Exactly solvable pieces for the mixed-spin (2, 1/2) Heisenberg model on a partly diamond-decorated hyperhoneycomb lattice, J = (1, 1, 1)

Spins 2 (A sites) and 1/2 (B sites) sit on the infinite hyperhoneycomb lattice with each bond of one kind replaced by a bonded pair of sites, each joined to both its ends. Its 3D cell has twelve sites (A1 to A4, B1 to B8), and A4(0,0,−1) is A4 shifted by (0,0,−1) cells. Each cell's 22 bonds form three symmetry classes:
class 1, J₁ = 1: A1–A2, A3–A4(0,0,−1) (original bonds, making dimers)
class 2, J₂ = 1: A1–B1, A1–B4, A1–B5(0,1,0), A1–B6(0,1,0), A2–B2, A2–B3, A2–B7(−1,0,0), A2–B8(−1,0,0), A3–B1, A3–B4, A3–B5, A3–B6, A4–B2, A4–B3, A4–B7, A4–B8 (making one-dimensional strands)
class 3, J₃ = 1: B1–B4, B2–B3, B5–B6, B7–B8 (making dimers)
H = Σ J Sᵢ·Sⱼ counts each bond once, with ħ = 1. Bound the ground-state energy per site, e.

Decimal bounds are rounded outwards (lower ones down, upper ones up). Gaps and percentages come from the printed numbers.

Let cₖ be the mean of ⟨S·S⟩ over class k. The classes have 1/6, 4/3 and 1/3 bonds per site, so e = (1/6)c₁ + (4/3)c₂ + (1/3)c₃. An operator inequality on a small piece, averaged over its symmetry copies, constrains c₁, c₂ and c₃ in any state. Minimizing e under such constraints gives a lower bound. A piece's sites are numbered as listed, and a sum of spins shares its letter with its quantum number.

Single bonds allow −6 ≤ c₁ ≤ 4 for spins 2 and 2, −3/2 ≤ c₂ ≤ 1 for spins 1/2 and 2 and −3/4 ≤ c₃ ≤ 1/4 for spins 1/2 and 1/2, so e ≥ −13/4, with the optimum c = (−6, −3/2, −3/4).

Stars.
(a) On the three-arm star {B1, B4, A1, A3}, K = S₂+S₃+S₄ and T = S₁+K give S₁·K = (1/2)T(T+1) − (1/2)K(K+1) − 3/8, with minimum −11/4 at (K, T) = (9/2, 4) (next −9/4 at (7/2, 3), then −7/4 at (5/2, 2)). Its bonds 1–3, 1–4 (class 2) and 1–2 (class 3) give 2c₂ + c₃ ≥ −11/4, which the last optimum's −15/4 violates.
(b) On the five-arm star {A1, B1, B4, B5(0,1,0), B6(0,1,0), A2}, K = S₂+…+S₆ and T = S₁+K give S₁·K = (1/2)T(T+1) − (1/2)K(K+1) − 3, with minimum −10 at (K, T) = (4, 2) (next −8 at (3, 1), then −7 at (4, 3)). Its bonds 1–6 (class 1) and 1–2, 1–3, 1–4, 1–5 (class 2) give c₁ + 4c₂ ≥ −10, which the last optimum's −12 violates.
By (a) and (b), e = (1/3)(2c₂ + c₃) + (1/6)(c₁ + 4c₂) ≥ −11/12 − 5/3 = −31/12, now at c = (−6, −1, −3/4).

Simplices.
(c) On the triangle {B1, B4, A3}, T = S₁+S₂+S₃ gives S₁·S₂ + S₁·S₃ + S₂·S₃ = (1/2)T(T+1) − 15/4, with minimum −11/4 at T = 1 (next −3/4 at 2, then 9/4 at 3). Its bonds 1–3, 2–3 (class 2) and 1–2 (class 3) give 2c₂ + c₃ ≥ −11/4, which the last optimum's −11/4 just meets.
They gain nothing, as c = (−6, −1, −3/4) still satisfies the one inequality kept for these pieces.

Complete multipartite pieces gain nothing, as c = (−6, −1, −3/4) still satisfies the one inequality kept for these pieces: 4c₂ ≥ −5, from equal weights on the square {B1, B4, A1, A3} (opposite corners first).

Pieces with weighted inner bonds.
(d) On the braced square {A1, A3, B1, B4}, K = S₁+S₂, L = S₃+S₄ and T = K+L give K·L + 5S₃·S₄ = (1/2)T(T+1) + 2L(L+1) − (1/2)K(K+1) − 15/4, with minimum −15/4 at (K, L, T) = (0, 0, 0), (1, 0, 1), (2, 0, 2), (3, 0, 3) and others (next −11/4 at (3, 1, 2)). Its bonds 1–3, 1–4, 2–3, 2–4 (class 2) and 3–4 (class 3), counted with their weights, give 4c₂ + 5c₃ ≥ −15/4, which the last optimum's −31/4 violates.
The new optimum also rests on a piece of an earlier kind.
(e) On the two-arm star {B1, A1, A3}, K = S₂+S₃ and T = S₁+K give S₁·K = (1/2)T(T+1) − (1/2)K(K+1) − 3/8, with minimum −5/2 at (K, T) = (4, 7/2) (next −2 at (3, 5/2), then −3/2 at (2, 3/2)). Its two bonds of class 2 give 2c₂ ≥ −5/2, which the last optimum's −2 satisfies.
By (e), (b) and (d), e = (1/5)(2c₂) + (1/6)(c₁ + 4c₂) + (1/15)(4c₂ + 5c₃) ≥ −1/2 − 5/3 − 1/4 = −29/12, now at c = (−5, −5/4, 1/4).

Trial states give upper bounds.
Put A2, A4, B1, B4, B5 and B6 down and A1, A3, B2, B3, B7 and B8 up in every cell. Then 2 of 2, 16 of 16 and 0 of 4 bonds are antiparallel, so c = (−4, −1, 1/4) and e ≤ −23/12 < −1.9166.
On each antiparallel bond, with i up and j down, now apply exp(−2iθ SˣᵢSʸⱼ), and write s = sin θ, u = cos θ. These gates commute, and a partner of spin S shortens a site's mean spin by u^(2S). Summing 2S over a site's partners gives m = 8. With g = uᵐ⁻¹, a gated bond's ⟨S·S⟩ is multiplied by gᵢgⱼ + s(gᵢ + gⱼ), and any other's by u^(2S) for each partner that its ends don't share:
  c₁ = −4u¹⁴ − 8su⁷
  c₂ = −u¹⁴ − 2su⁷
  c₃ = 1/4
At s = 0.13, c ≈ (−4.5299, −1.1325, 0.25) and e ≤ −2.1816.
Or isolate the 6-site pieces {A2, A1, B2, B3, B7(−1,0,0), B8(−1,0,0)} and {A3, A4(0,0,−1), B1, B4, B5, B6}, repeated in every cell. Rotation-averaged ground states make all other bonds vanish. On {A2, A1, B2, B3, B7(−1,0,0), B8(−1,0,0)}, K = S₃+S₄, L = S₅+S₆, M = S₂+K+L and T = S₁+M give S₁·M + S₅·S₆ + S₃·S₄ = (1/2)T(T+1) − (1/2)M(M+1) + (1/2)L(L+1) + (1/2)K(K+1) − 9/2, with minimum −19/2 at (K, L, M, T) = (1, 1, 4, 2). So e ≤ (−2 × 19/2)/12 = −19/12 < −1.5833.

Each row keeps the pieces above it, except in the last column. Gaps run from the exact fractions above to the −2.1816 of the gated state, relative to its magnitude.
pieces added | inequalities kept for these pieces (the strongest for each left side) | e ≥ | gap | e ≥ from these and single bonds
single bonds | 6 | −3.2500 | 49% | −3.2500
stars | 7 | −2.5834 | 18% | −2.5834
simplices | 1 | −2.5834 | 18% | −2.9167
complete multipartite pieces | 1 | −2.5834 | 18% | −2.9167
pieces with weighted inner bonds | 17 | −2.4167 | 11% | −2.4167
The last column also rests on:
  c₁ + 4c₂ + 4c₃ ≥ −9, from weights 2 (3–4, 5–6) and 1 (1–2, 1–3, 1–4, 1–5, 1–6) on the 6-site piece {A1, A2, B1, B4, B5(0,1,0), B6(0,1,0)}
  for simplices, e = (1/6)c₁ + (2/3)c₂ + (1/3)(2c₂ + c₃) ≥ −1 − 1 − 11/12 = −35/12
  for complete multipartite pieces, e = (1/6)c₁ + (1/3)c₃ + (1/3)(4c₂) ≥ −1 − 1/4 − 5/3 = −35/12
  for pieces with weighted inner bonds, e = (7/6)(−c₃) + (1/6)(4c₂ + 5c₃) + (1/6)(c₁ + 4c₂ + 4c₃) ≥ −7/24 − 5/8 − 3/2 = −29/12
Of the inequalities kept in all rows together, 19 aren't printed above, as no bound in the table needs them.

So −2.4167 ≤ e ≤ −2.1816. The gated state leaves slack 0.2350 in (e), 0.9401 in (b) and 0.4700 in (d). Multiplied by 1/5, 1/6 and 1/15, that is 20%, 67% and 13% of the gap of 0.2351. With e ≤ −2.1816, single bonds and the lettered inequalities force c₁ ≤ −3.589; −1.250 ≤ c₂ ≤ −0.873; c₃ ≥ −0.052.

Varying J₂ alone also uses:
  c₁ + 4c₂ + 4c₃ ≥ −9, as above
The bound is then a broken line:
J₂ | optimal c | e ≥
0 to 1/4 | (−6, 0, −3/4) | −5/4
1/4 to 1/2 | (−6, −1, 1/4) | −11/12 − (4/3)J₂
1/2 to 2 | (−5, −5/4, 1/4) | −3/4 − (5/3)J₂